³³Si in the d5/2–s1/2–d3/2 shell model with a Gaussian force, spin 1/2

³³Si is modelled as six protons and eleven neutrons outside an inert ¹⁶O core, in the finite basis of the orbits 0d5/2, 1s1/2 and 0d3/2 at ε = 0, 0.9 and 5.1 MeV. They interact only through the force v exp(−r₁₂²/b²), for oscillator orbitals of length b, with v = −30, −30, 0 and 0 MeV in triplet-even, singlet-even, triplet-odd and singlet-odd states. Bound E, the lowest of the 147 levels with spin I = 1/2.

Bounds are rounded outwards (lower ones down, upper ones up). Gaps come from the printed numbers.

Diagonal elements of the interaction V, in MeV:
d5/2–d5/2, J = 0…5: −2.48, −1.45, −0.89, −1.20, −0.47, −2.35
d5/2–s1/2, J = 2, 3: −0.93, −2.32 (T = 0) and −1.39, 0 (T = 1)
d5/2–d3/2, J = 1…4: −3.16, −1.85, −1.04, −2.35 (T = 0) and 0, −0.44, 0, −1.88 (T = 1)
s1/2–s1/2, J = 0, 1: −2.44, −2.44
s1/2–d3/2, J = 1, 2: −2.32, −1.39 (T = 0) and 0, −0.93 (T = 1)
d3/2–d3/2, J = 0…3: −1.65, −1.37, −0.52, −1.97
Between J = 0 pairs in d5/2, s1/2, d3/2, V ≈ [−2.48, −0.80, −2.03; −0.80, −2.44, −0.66; −2.03, −0.66, −1.65].

Average over all determinants of protons (d5/2)⁶, neutrons (d5/2)⁶ (s1/2)² (d3/2)³. Pair counts times means of the unrounded V, isospin 0 then 1, are 21·(−1.8390) + 45·(−0.7441) for d5/2–d5/2, 6·(−1.7374) + 18·(−0.5791) for d5/2–s1/2, 9·(−1.9673) + 27·(−0.7983) for d5/2–d3/2, 1·(−2.4413) for s1/2–s1/2, 6·(−0.5791) for s1/2–d3/2 and 3·(−0.7080) for d3/2–d3/2. With Σε = 17.1, this centroid, taken without regard to spin, is −123.15.

H is the sum over 136 pairs of V + (ε₁ + ε₂)/16, whose lowest eigenvalues, with their (J, T), are at least −4.415 (0, 1), −4.404 (1, 0), −3.096 (3, 0) and −2.979 (2, 1). So E ≥ 136·(−4.415) ≥ −600.44. By Sasaki's bound one pair state holds at most (17 − 1)/2 = 8 pairs, so filling the multiplets gives E ≥ 24·(−4.415) + 24·(−4.404) + 56·(−3.096) + 32·(−2.979) ≥ −480.36.

Minimizing ⟨H⟩ over two-body density matrices that obey necessary conditions gives a lower bound. Coupled to good angular momentum, the matrix has 63 entries, with ⟨I²⟩ = 3/4 and ⟨T²⟩ ≥ 35/4. D, Q and G require ⟨O†O⟩ ≥ 0 for O = aa, a†a† and a†a, and T1 and T2 require ⟨O†O + OO†⟩ ≥ 0 for a†a†a† and a†a†a, in blocks labelled by the rank and isospin of O. Where a row's optimum clearly violates a block not yet imposed, one is named. The last row gives up isospin averaging, to fix exactly Z = 6 valence protons.
conditions | blocks, largest size | E ≥ | gap | violated eigenvalue | time
D | 10, 5 | −469.29 | 13011% | G(1, 0): −21 | 20 ms
DQ | 20, 5 | −169.02 | 1638% | G(1, 0): −1.1 | 30 ms
DG | 22, 8 | −140.01 | 539% | Q(3, 0): −0.24 | 40 ms
DQG | 32, 8 | −132.56 | 256% | T2(3/2, 1/2): −0.11 | 50 ms
+T1 | 45, 22 | −132.21 | 243% | T2(3/2, 1/2): −0.097 | 0.2 s
+T2 | 60, 66 | −130.31 | 171% | – | 0.9 s
+sharp Z | 64, 130 | −127.33 | 58% | – | 25 s
From above, diagonalization (1,469 states, 0.5 s) gives −125.79. So −127.33 ≤ E ≤ −125.79 MeV, with the lower bound from the +sharp Z row, whose own certificate isn't printed. Gaps to that upper bound are shares of 2.64 MeV, the trial state's gain below the centroid.

In the trial state, the DQG certificate's squares make up its gap of 6.77 MeV (G 58%, Q 39%, D 3%). Of its 12 G blocks, these matter most. Listed, from unrounded values, are the lowest eigenvalue at the DQ optimum, the MeV lost if the block is dropped, its squares' value in the trial state, and the main transitions in its leading square.
block | eigenvalue | loss | value | transitions
(1, 0) | −1.07 | 12 | 1.87 | 47% d3/2→d5/2, 28% d5/2→d5/2, 15% s1/2→s1/2
(2, 0) | −1.00 | 2.5 | 1.25 | 56% d3/2→d5/2, 15% d3/2→d3/2, 10% d3/2→s1/2
(3, 0) | −0.89 | 1.2 | 0.78 | 70% d3/2→d5/2, 16% d5/2→d5/2, 9% d3/2→d3/2
(4, 0) | −0.49 | 0.012 | 0.04 | 84% d3/2→d5/2, 16% d5/2→d3/2

The orbits' occupations (uncertified), and the number of pairs in the fullest J = 0 isotriplet:
optimum | d5/2 | s1/2 | d3/2 | pairs
DQ | 9.85 | 3.15 | 4.00 | 11.92
DQG | 9.89 | 3.36 | 3.75 | 3.26
+T1 | 9.89 | 3.25 | 3.86 | 3.15
+T2 | 10.27 | 3.35 | 3.38 | 3.07
diagonalization | 10.44 | 3.19 | 3.37 | 2.39

The lowest level of each of these spins, with the same H, has these two lower bounds and upper bound:
I | DQG | +T2, proton number fixed exactly | E ≤
1/2 | −132.56 | −127.33 | −125.79
3/2 | −132.49 | −127.34 | −127.02
5/2 | −132.27 | −127.10 | −124.93
7/2 | −131.84 | −126.61 | −125.55
9/2 | −131.18 | −125.88 | −124.28
11/2 | −130.24 | −124.77 | −124.41
13/2 | −129.01 | −122.93 | −120.66
These figures can't order I = 1/2 or 5/2 against I = 3/2. Above the I = 3/2 level, I = 7/2 lies at 0.41 to 1.79, I = 11/2 lies at 2.25 to 2.93 and I = 9/2 lies at 1.14 to 3.06 MeV, and I = 13/2 lies above it too.